Sums of squares for the gap of a 5-state chain with a matrix-product ground state

On an infinite chain with the states |0⟩, |1⟩, |2⟩, |3⟩, |4⟩, Ω has amplitudes ⋯A(s₁)A(s₂)⋯, where
A(0) = [[2,0,0], [0,2,0], [0,0,−2]]
A(1) = [[0,0,2], [−2,0,0], [0,2,0]]
A(2) = [[0,0,1], [−1,0,0], [0,3,0]]
A(3) = [[0,3,0], [0,0,1], [−1,0,0]]
A(4) = [[0,1,0], [0,0,−3], [−1,0,0]]
In H = Σhᵢ, each h = 2P₁ + P₂ + 3P₃ acts on 2 adjacent sites. The P's project on the spans of these vectors:
P₁: |00⟩ + 2|13⟩ + |24⟩ − |42⟩; |00⟩ + |13⟩ + |14⟩ − |31⟩ + 2|32⟩; |00⟩ − |13⟩ + |31⟩ − |41⟩ + 2|42⟩; |00⟩ + 2|23⟩ + |24⟩ + |41⟩ − |42⟩; 2|14⟩ − |24⟩ − 2|41⟩ + |42⟩; |00⟩ + |13⟩ + |14⟩ − 2|23⟩ − |24⟩ + 2|41⟩ − |42⟩
P₂: |01⟩ − |02⟩ + |10⟩ + 2|43⟩; |02⟩ + 2|20⟩ + 2|43⟩; |01⟩ − |02⟩ − 2|10⟩ − |33⟩ + |34⟩ − |43⟩ − |44⟩; |01⟩ − |02⟩ + |20⟩ + 2|33⟩ + 2|44⟩; |01⟩ + |02⟩ + |10⟩ − 3|33⟩ − |34⟩ + |43⟩ + |44⟩
P₃: |12⟩ − |30⟩; |03⟩ − |04⟩ + |11⟩ − |12⟩ − |40⟩; |04⟩ + |21⟩ − 2|22⟩ + |40⟩; |03⟩ + |04⟩ − |11⟩ − |12⟩ + |21⟩ + 2|22⟩ − |30⟩; |04⟩ + |11⟩ − |12⟩ − |21⟩ + 2|22⟩ − |30⟩ + |40⟩
Bound the bulk gap Δ.

All bounds are rounded outwards (lower ones down, upper ones up). The percentage width comes from the printed bounds.

The entries of A(s₁)A(s₂) give the 2-site states that occur in Ω:
(1,1): 4|00⟩ − 2|13⟩ − 2|14⟩ − |23⟩ − |24⟩ − 6|31⟩ − 3|32⟩ − 2|41⟩ − |42⟩
(1,2): 6|03⟩ + 2|04⟩ + 4|11⟩ + 6|12⟩ + 2|21⟩ + 3|22⟩ + 6|30⟩ + 2|40⟩
(1,3): 4|01⟩ + 2|02⟩ − 4|10⟩ − 2|20⟩ + 3|33⟩ − 9|34⟩ + |43⟩ − 3|44⟩
(2,1): −4|01⟩ − 2|02⟩ − 4|10⟩ − 2|20⟩ − |33⟩ − |34⟩ + 3|43⟩ + 3|44⟩
(2,2): 4|00⟩ − 6|13⟩ − 2|14⟩ − 3|23⟩ − |24⟩ + 2|31⟩ + 3|32⟩ − 6|41⟩ − 9|42⟩
(2,3): 2|03⟩ − 6|04⟩ − 4|11⟩ − 2|12⟩ − 2|21⟩ − |22⟩ − 2|30⟩ + 6|40⟩
(3,1): 2|03⟩ + 2|04⟩ − 4|11⟩ − 2|12⟩ − 6|21⟩ − 3|22⟩ − 2|30⟩ − 2|40⟩
(3,2): −4|01⟩ − 6|02⟩ + 4|10⟩ + 6|20⟩ − 3|33⟩ − |34⟩ − 3|43⟩ − |44⟩
(3,3): 4|00⟩ + 2|13⟩ − 6|14⟩ + 3|23⟩ − 9|24⟩ − 2|31⟩ − |32⟩ − 2|41⟩ − |42⟩
They span 9 of 25 dimensions. Products of length 2 span all 3×3 matrices and 3 sites have exactly 9 zero-energy states. So on any longer stretch those differ only by their end indices, and Ω is the infinite chain's only one.

The transfer map E(X) = ΣA(s)XA(s)ᵀ is [[4,10,5], [5,4,10], [2,13,4]] on X₁₁,X₂₂,X₃₃ and [[4,0,−5], [−7,−4,2], [−4,7,−4]] on X₁₂,X₂₃,X₃₁ (likewise transposed). From (x − 19)(x² + 7x − 9)(x³ + 4x² − 50x − 333)² = 0 its top eigenvalue is λ = 19, with left eigenvector L = diag(19, 43, 35) and right R = diag(1, 1, 1). The next in modulus is −8.11, so the correlation length is 1.17.

One site has density matrix [[388,0,0,0,0], [0,388,334,0,0], [0,334,377,0,0], [0,0,0,249,−37], [0,0,0,−37,441]]/1843. A single mode Σₓe^(ikx)(Oₓ − ⟨O⟩)Ω is orthogonal to Ω, so Δ is at most its energy f/S, where f and S are the Fourier sums over all x of ⟨O₀†HOₓ⟩ and of the connected Cₓ = ⟨O₀†Oₓ⟩. Cₓ and S come from unrounded values. The 9 best distinct bounds from the |s⟩⟨t|, with k the best multiple of π/2 or π/3 for each O:
O | ⟨O⟩ | C₀, C₁, C₂ | f | k | S | Δ ≤
|0⟩⟨4| | 0 | 441/1843, −0.0460, 0.0217 | 0.410 − 0.102 cos k | π | 0.391 | 1.31
|1⟩⟨4| | 0 | 441/1843, 0.0289, 0.0174 | 0.549 + 0.0237 cos k | 0 | 0.356 | 1.61
|3⟩⟨0| | 0 | 4/19, 0.0106, −0.00224 | 0.398 − 0.0368 cos k | 0 | 0.228 | 1.59
|3⟩⟨2| | 0 | 377/1843, −0.0124, 0.00920 | 0.345 + 0.0139 cos k | π | 0.249 | 1.33
|4⟩⟨0| | 0 | 4/19, −0.0460, 0.0217 | 0.371 + 0.0504 cos k | π | 0.362 | 0.886
|4⟩⟨1| | 0 | 4/19, 0.0289, 0.0174 | 0.371 − 0.0331 cos k | 0 | 0.327 | 1.04
|4⟩⟨2| | 0 | 377/1843, 0.0206, 0.00628 | 0.400 − 0.0933 cos k | 0 | 0.270 | 1.14
|4⟩⟨3| | −37/1843 | 0.135, −0.00597, 0.00565 | 0.2494 + 0.03831 cos k | π | 0.1658 | 1.28
|4⟩⟨4| | 0.239 | 0.182, −0.0403, 0.0210 | 0.371 − 0.135 cos k | π | 0.335 | 1.52
Optimizing a plane wave of one tensor B that replaces the A's on 1, 2, 3 sites (36, 180, 900 parameters, 4 s) gives Δ ≤ 0.250, 0.195, 0.187 at k = 0, π, π.

Lower bounds. Let εₘ be the least nonzero level of m consecutive terms with open ends. Terms more than 1 apart commute, so their products are ≥ 0, and ‖h‖ ≤ 3. Squaring the block and adding its translates, as Knabe did, then gives Δ ≥ (mεₘ − 3)/(m − 1), which no length below makes positive. More flexibly, a semidefinite program makes Σᵢⱼhᵢhⱼ/(m − |i − j|) − γΣhᵢ/m + Y⊗1 − 1⊗Y ≥ 0 on the block, where Y acts on the excited states of m − 1 terms, within each class of strings that they connect. Over all translates Y cancels and only distant products are missing, so H² ≥ γH and Δ ≥ γ.
m | largest matrix | εₘ ≥ | unknowns in Y | γ | seconds
2 | 42 | 0.1295 | 51 | fails (≈ −1.2) | 0.04
3 | 209 | 0.1536 | 2301 | 0.0368 | 6

What mattered at m = 3. Each version of that inequality is limited by a worst block state (uncertified), whose products at distance 0, 1, … add up to about the best γ, in units of its energy. With Y = 0 it has 16, 53, 31% of its energy on successive terms, whereas Y forces equal shares.
version | % of its energy in the leading parts of h | products by distance | γ
Y = 0 | P₃: 51, P₁: 28, P₂: 21 | 2.296, −3.099, 0.122 | none
no products beyond distance 1 | P₁: 37, P₃: 35, P₂: 28 | 2.079, −2.714 | none
full | P₁: 36, P₂: 34, P₃: 30 | 1.9585, −2.1293, 0.2077 | 0.0368
The best trial state puts 30, 38, 32% of its energy in P₁, P₂, P₃.

So 0.0368 ≤ Δ ≤ 0.187, a width of 80% of the upper bound. A ring of 6 sites has gap 0.178 (uncertified).